Five spins coupled to two boson modes

X and Z are Pauli matrices, a string is a product of them, and a₁ and a₂ annihilate bosons. Enclose the lowest eigenvalue E₀ of
  (a) H = −2Z₂Z₄ − 2X₁ − 4X₂ − 3X₃ − X₄ − 2X₅ + a₁†a₁ + (a₁ + a₁†)(Z₁ + Z₃ + Z₄) + 4a₂†a₂ + (a₂ + a₂†)(−Z₁ + Z₅)
  (b) H = Z₂Z₄ − X₁ − X₂ − 3X₃ − X₄ − 4X₅ + a₁†a₁ + (a₁ + a₁†)(Z₁ + 2Z₃ + Z₄) + 4a₂†a₂ + (a₂ + a₂†)(−Z₁ + Z₅)
  (c) H = −Z₂Z₄ − X₁ − 4X₂ − 3X₃ − 4X₄ − X₅ + 2a₁†a₁ + (a₁ + a₁†)(2Z₁ + 2Z₃ + Z₄) + a₂†a₂ + (a₂ + a₂†)(2Z₁ − Z₅)
  (d) H = Z₂Z₄ − 2X₁ − X₂ − 4X₃ − X₄ − X₅ + 4a₁†a₁ + (a₁ + a₁†)(2Z₁ + Z₃ + 2Z₄) + 2a₂†a₂ + (a₂ + a₂†)(Z₁ + 2Z₅)

Bounds are rounded outwards (lower ones down, upper ones up). Percentages come from the rounded numbers as printed.

(a) A mode of frequency ω that couples to a spin operator Q has ωa†a + (a + a†)Q = ω(a + Q/ω)†(a + Q/ω) − Q²/ω. The first term is nonnegative, and is dropped. Here Q²/ω is
  (Z₁ + Z₃ + Z₄)²/1 = 3 + 2Z₁Z₃ + 2Z₁Z₄ + 2Z₃Z₄, for a₁
  (−Z₁ + Z₅)²/4 = 1/2 − (1/2)Z₁Z₅, for a₂
so H ≥ −7/2 + K, with K = −2Z₂Z₄ − 2X₁ − 4X₂ − 3X₃ − X₄ − 2X₅ − 2Z₁Z₃ − 2Z₁Z₄ − 2Z₃Z₄ + (1/2)Z₁Z₅. On any set of mutually anticommuting strings P, Σ⟨P⟩² ≤ 1, because the operator Σ⟨P⟩P has the mean Σ⟨P⟩² and squares to that same number. These inequalities can be added with weights. The weighted sets
  2 × {X₁, Z₁Z₃}
  2 × {X₃, Z₁Z₃}
  2 × {X₁, Z₁Z₄}
  2 × {X₄, Z₁Z₄}
  6 × {Z₂Z₄, X₂}
  4 × {X₃, Z₃Z₄}
  3 × {X₅, Z₁Z₅}
add up to 6⟨Z₂Z₄⟩² + 4⟨X₁⟩² + 6⟨X₂⟩² + 6⟨X₃⟩² + 2⟨X₄⟩² + 3⟨X₅⟩² + 4⟨Z₁Z₃⟩² + 4⟨Z₁Z₄⟩² + 4⟨Z₃Z₄⟩² + 3⟨Z₁Z₅⟩² ≤ 21. By Cauchy–Schwarz, with each squared coupling divided by its coefficient in that sum,
  ⟨K⟩² ≤ 21·(4/6 + 4/4 + 16/6 + 9/6 + 1/2 + 4/3 + 4/4 + 4/4 + 4/4 + (1/4)/3) = 903/4,
so E₀ ≥ −7/2 − √903/2 ≥ −18.5250.

For an upper bound, give the spins (⟨Z⟩, ⟨X⟩) = (0.96, 0.28), (0.28, 0.96), (0.8, 0.6), (0.96, 0.28), (−0.28, 0.96), so that ⟨Q⟩ is 2.72 for a₁ and −1.24 for a₂. A coherent state with a = −⟨Q⟩/ω adds −⟨Q⟩²/ω, and ⟨H⟩ = −2·0.28·0.96 − 2·0.28 − 4·0.96 − 3·0.6 − 0.28 − 2·0.96 − 7.3984 − 0.25·1.5376 = −16.7204.

Hence −18.5250 ≤ E₀ ≤ −16.7204, a gap of 11% of the trial energy's depth below the mean over all spin states with no bosons (at 0).

(b) Here Q²/ω is
  (Z₁ + 2Z₃ + Z₄)²/1 = 6 + 4Z₁Z₃ + 2Z₁Z₄ + 4Z₃Z₄, for a₁
  (−Z₁ + Z₅)²/4 = 1/2 − (1/2)Z₁Z₅, for a₂
so H ≥ −13/2 + K, with K = Z₂Z₄ − X₁ − X₂ − 3X₃ − X₄ − 4X₅ − 4Z₁Z₃ − 2Z₁Z₄ − 4Z₃Z₄ + (1/2)Z₁Z₅. The weighted sets
  3 × {X₁, Z₁Z₃}
  3 × {X₃, Z₁Z₃}
  3 × {X₄, Z₁Z₄}
  2 × {Z₂Z₄, X₂}
  6 × {X₃, Z₃Z₄}
  5 × {X₅, Z₁Z₅}
add up to 2⟨Z₂Z₄⟩² + 3⟨X₁⟩² + 2⟨X₂⟩² + 9⟨X₃⟩² + 3⟨X₄⟩² + 5⟨X₅⟩² + 6⟨Z₁Z₃⟩² + 3⟨Z₁Z₄⟩² + 6⟨Z₃Z₄⟩² + 5⟨Z₁Z₅⟩² ≤ 22. By Cauchy–Schwarz,
  ⟨K⟩² ≤ 22·(1/2 + 1/3 + 1/2 + 9/9 + 1/3 + 16/5 + 16/6 + 4/3 + 16/6 + (1/4)/5) = 1661/6,
so E₀ ≥ −23.1384.

For an upper bound, give the spins (⟨Z⟩, ⟨X⟩) = (1, 0), (−0.6, 0.8), (0.96, 0.28), (1, 0), (0, 1), so that ⟨Q⟩ is 3.92 for a₁ and −1 for a₂. Then ⟨H⟩ = −0.6 − 0.8 − 3·0.28 − 4 − 15.3664 − 0.25 = −21.8564.

Hence −23.1384 ≤ E₀ ≤ −21.8564, a gap of 5.9% of the trial energy's depth below the mean over all spin states with no bosons (at 0).

(c) Here Q²/ω is
  (2Z₁ + 2Z₃ + Z₄)²/2 = 9/2 + 4Z₁Z₃ + 2Z₁Z₄ + 2Z₃Z₄, for a₁
  (2Z₁ − Z₅)²/1 = 5 − 4Z₁Z₅, for a₂
so H ≥ −19/2 + K, with K = −Z₂Z₄ − X₁ − 4X₂ − 3X₃ − 4X₄ − X₅ − 4Z₁Z₃ − 2Z₁Z₄ − 2Z₃Z₄ + 4Z₁Z₅. The weighted sets
  7 × {X₃, Z₁Z₃}
  4 × {X₄, Z₁Z₄}
  6 × {Z₂Z₄, X₂}
  4 × {X₄, Z₃Z₄}
  3 × {X₁, Z₁Z₅}
  3 × {X₅, Z₁Z₅}
add up to 6⟨Z₂Z₄⟩² + 3⟨X₁⟩² + 6⟨X₂⟩² + 7⟨X₃⟩² + 8⟨X₄⟩² + 3⟨X₅⟩² + 7⟨Z₁Z₃⟩² + 4⟨Z₁Z₄⟩² + 4⟨Z₃Z₄⟩² + 6⟨Z₁Z₅⟩² ≤ 27. By Cauchy–Schwarz,
  ⟨K⟩² ≤ 27·(1/6 + 1/3 + 16/6 + 9/7 + 16/8 + 1/3 + 16/7 + 4/4 + 4/4 + 16/6) = 5193/14,
so E₀ ≥ −28.7596.

For an upper bound, give the spins (⟨Z⟩, ⟨X⟩) = (−1, 0), (−0.28, 0.96), (−0.96, 0.28), (−0.8, 0.6), (0.96, 0.28), so that ⟨Q⟩ is −4.72 for a₁ and −2.96 for a₂. Then ⟨H⟩ = −(−0.28)·(−0.8) − 4·0.96 − 3·0.28 − 4·0.6 − 0.28 − 0.5·22.2784 − 8.7616 = −27.4848.

Hence −28.7596 ≤ E₀ ≤ −27.4848, a gap of 4.6% of the trial energy's depth below the mean over all spin states with no bosons (at 0).

(d) Here Q²/ω is
  (2Z₁ + Z₃ + 2Z₄)²/4 = 9/4 + Z₁Z₃ + 2Z₁Z₄ + Z₃Z₄, for a₁
  (Z₁ + 2Z₅)²/2 = 5/2 + 2Z₁Z₅, for a₂
so H ≥ −19/4 + K, with K = Z₂Z₄ − 2X₁ − X₂ − 4X₃ − X₄ − X₅ − Z₁Z₃ − 2Z₁Z₄ − Z₃Z₄ − 2Z₁Z₅. The weighted sets
  3 × {X₃, Z₁Z₃}
  2 × {X₁, Z₁Z₄}
  2 × {X₄, Z₁Z₄}
  2 × {Z₂Z₄, X₂}
  3 × {X₃, Z₃Z₄}
  2 × {X₁, Z₁Z₅}
  2 × {X₅, Z₁Z₅}
add up to 2⟨Z₂Z₄⟩² + 4⟨X₁⟩² + 2⟨X₂⟩² + 6⟨X₃⟩² + 2⟨X₄⟩² + 2⟨X₅⟩² + 3⟨Z₁Z₃⟩² + 4⟨Z₁Z₄⟩² + 3⟨Z₃Z₄⟩² + 4⟨Z₁Z₅⟩² ≤ 16. By Cauchy–Schwarz,
  ⟨K⟩² ≤ 16·(1/2 + 4/4 + 1/2 + 16/6 + 1/2 + 1/2 + 1/3 + 4/4 + 1/3 + 4/4) = 400/3,
so E₀ ≥ −19/4 − 20√3/3 ≥ −16.2971.

For an upper bound, give the spins (⟨Z⟩, ⟨X⟩) = (0.96, 0.28), (−0.6, 0.8), (0.6, 0.8), (0.96, 0.28), (0.96, 0.28), so that ⟨Q⟩ is 4.44 for a₁ and 2.88 for a₂. Then ⟨H⟩ = (−0.6)·0.96 − 2·0.28 − 0.8 − 4·0.8 − 0.28 − 0.28 − 0.25·19.7136 − 0.5·8.2944 = −14.7716.

Hence −16.2971 ≤ E₀ ≤ −14.7716, a gap of 10% of the trial energy's depth below the mean over all spin states with no bosons (at 0).